Ground state of a quantum graph with two independent loops and five Dirichlet ends

The wires are AB, AC, AD, BE, BF, DF, EG, EH, FI, HI, HJ, JK, DO, IO, JO, KO, KO of length 1. On each, the Hamiltonian is −d²/dx². At an end marked O, ψ = 0. At the vertices A to K, ψ is continuous and its outgoing slopes add up to zero. Bound the lowest level λ₁.

Bounds are rounded outwards (lower ones down, upper ones up), and the tabulated energies are rounded up. Gaps come from the printed bounds.

The total length is 17, and cutting AC or EG would isolate a part from O, so rearrangement onto an interval with one free end gives λ₁ ≥ π²/1156 ≥ 0.00853.

The torsion function w solves −w″ = 1. Its vertex values, named after the vertices, obey Σ(own − neighbour's)/ℓ = Σℓ/2, summed over a vertex's wires, of lengths ℓ:

6A − 2B − 2C − 2D = 3
−2A + 6B − 2E − 2F = 3
−2A + 2C = 1
−2A + 6D − 2F = 3
−2B + 6E − 2G − 2H = 3
−2B − 2D + 6F − 2I = 3
−2E + 2G = 1
−2E + 6H − 2I − 2J = 3
−2F − 2H + 6I = 3
−2H + 6J − 2K = 3
−2J + 6K = 3

So (A, B, C, D, E, F, G, H, I, J, K) = (70, 72, 75, 48, 72, 59, 77, 52, 42, 27, 14)/10.

wire | ℓ | w, with x from the first end | maximum | ∫w | ∫w²
AB | 1 | 7 + 7x/10 − x²/2 | 7.245 at x = 7/10 | 7.18333 | 51.605
AC | 1 | 7 + x − x²/2 | 15/2 at C | 22/3 | 53.800
AD | 1 | 7 − 17x/10 − x²/2 | 7 at A | 5.98333 | 36.205
BE | 1 | 36/5 + x/2 − x²/2 | 293/40 at x = 1/2 | 7.28333 | 53.048
BF | 1 | 36/5 − 4x/5 − x²/2 | 36/5 at B | 199/30 | 44.143
DF | 1 | 24/5 + 8x/5 − x²/2 | 59/10 at F | 163/30 | 29.623
EG | 1 | 36/5 + x − x²/2 | 77/10 at G | 113/15 | 56.773
EH | 1 | 36/5 − 3x/2 − x²/2 | 36/5 at E | 6.28333 | 39.815
FI | 1 | 59/10 − 6x/5 − x²/2 | 59/10 at F | 77/15 | 26.593
HI | 1 | 26/5 − x/2 − x²/2 | 26/5 at H | 4.78333 | 22.965
HJ | 1 | 26/5 − 2x − x²/2 | 26/5 at H | 121/30 | 16.790
JK | 1 | 27/10 − 4x/5 − x²/2 | 27/10 at J | 32/15 | 4.693
DO | 1 | 24/5 − 43x/10 − x²/2 | 24/5 at D | 2.48333 | 8.088
IO | 1 | 21/5 − 37x/10 − x²/2 | 21/5 at I | 2.18333 | 6.238
JO | 1 | 27/10 − 11x/5 − x²/2 | 27/10 at J | 43/30 | 2.663
KO | 1 | 7/5 − 9x/10 − x²/2 | 7/5 at K | 0.78333 | 0.778
KO | 1 | 7/5 − 9x/10 − x²/2 | 7/5 at K | 0.78333 | 0.778

For a positive function, the least value of −w″/w is a lower bound (Barta), so λ₁ ≥ 1/max w ≥ 0.1298. As a trial state, w gives λ₁ ≤ ∫w/∫w² ≈ 77.417/454.60, at most 0.1703.

Grounding one more vertex (ψ = 0 there) gives a lowest level of at most λ₂. The new torsion function peaks at 4.574 for A, 2.7025 for B, 5.922 for C, 5.392 for D, 4.264 for E, 4.380 for F, 5.668 for G, 5.384 for H, 5.528 for I, 6.874 for J and 7.448 for K. With B grounded it has A = 145/79, C = 369/158, D = 132/79, E = 174/79, F = 265/158, G = 427/158, H = 190/79, I = 147/79, J = 261/158, K = 83/79 and peaks at G, so Barta gives λ₂ ≥ 0.370.

The energy of w is 77.417/454.60 ≈ 0.1703, and its variance is 17/454.60 − 0.1703² ≈ 0.00839. Temple's bound is 0.1703 − 0.00839/(0.37 − 0.1703), so λ₁ ≥ 0.1282, no better than Barta's 0.1298. Each further step solves −v″ = w and replaces w by v. The table gives its energy and variance, and Temple's bound both with λ₂ ≥ 0.37 and with λ₂ ≥ 0.617, which an exact count of levels proves.

step | upper | variance | lower, with 0.37 | with 0.617 | smaller gap/upper | time so far
1 | 0.1703 | 0.00839 | 0.1282 | 0.1515 | 11% | <1 ms
2 | 0.165444 | 9.8×10⁻⁵ | 0.16496 | 0.16522 | 0.14% | 3 ms
3 | 0.16533315 | 2.74×10⁻⁶ | 0.1653197 | 0.1653270 | 0.0037% | 7 ms
4 | 0.165329181 | 1.165×10⁻⁷ | 0.16532861 | 0.16532892 | 0.00016% | 10 ms